The saturation field of a spin-½ Heisenberg strip with two sites and two triangles per cell

Each cell n ∈ ℤ has spins aₙ and bₙ of length ½ (ħ = 1), and

H = H₀ − h Sᶻ_total, with H₀ = Σₙ [aₙ·bₙ + aₙ·aₙ₊₁ + aₙ·bₙ₊₁ + bₙ·aₙ₊₁].

Bracket h_sat, the least h at which the polarized state is a ground state.

Upper bounds are rounded up.

The polarized state has ⟨H₀⟩ = 1 per cell. A magnon (one spin lowered by a step) of momentum k costs an eigenvalue of h + T, where the Hermitian matrix T has

T_aa = −2.5 + cos k, T_bb = −1.5, T_ab = 0.5 + cos k.

With u = cos k, det(h + T) = h² + uh − 4h − u² − 2.5u + 3.5. This is h(h − 3) at k = 0 and h² − 5h + 5 at k = π. Over all k, the largest root in h occurs at k = π. Below it a magnon lowers the energy, so h_sat ≥ h₁ = (5 + √5)/2 ≈ 3.61803.

For each spin let ν = ½ − Sᶻ and β = S⁺. Then, summing the quadratic form over sites, H = const + β†(h + T)β + V, with

V = Σₙ [ν(aₙ)ν(bₙ) + ν(aₙ)ν(aₙ₊₁) + ν(aₙ)ν(bₙ₊₁) + ν(bₙ)ν(aₙ₊₁)].

Every part is nonnegative at h₁, so h_sat = h₁ exactly.

For comparison, H is the sum of the translates of

K = (1/2) (a₁·b₁ + a₂·b₂) + a₁·a₂ + a₁·b₂ + b₁·a₂ − h[(1/2) (aᶻ₁ + aᶻ₂ + bᶻ₁ + bᶻ₂)],

whose polarized state lies below all its states with 1, 2, 3 and 4 magnons beyond h ≈ 3.618034, 2.500, 1.206 and 0.000, so h_sat ≤ 3.61804.

With coupling g on bₙ·aₙ₊₁, the cluster a₁…b₃ confirms each h₁ as h_sat to 0.00001:

g | h₁ | reached at
−1 | (3 + √5)/2 ≈ 2.6180 | k = π
0.25 | (17 + √65)/8 ≈ 3.1328 | k = π
0.5 | (9 + √17)/4 ≈ 3.2808 | k = π
1.5 | 4 | k = π
2 | 3 + √2 ≈ 4.4142 | k = π
3 | (7 + √13)/2 ≈ 5.3028 | k = π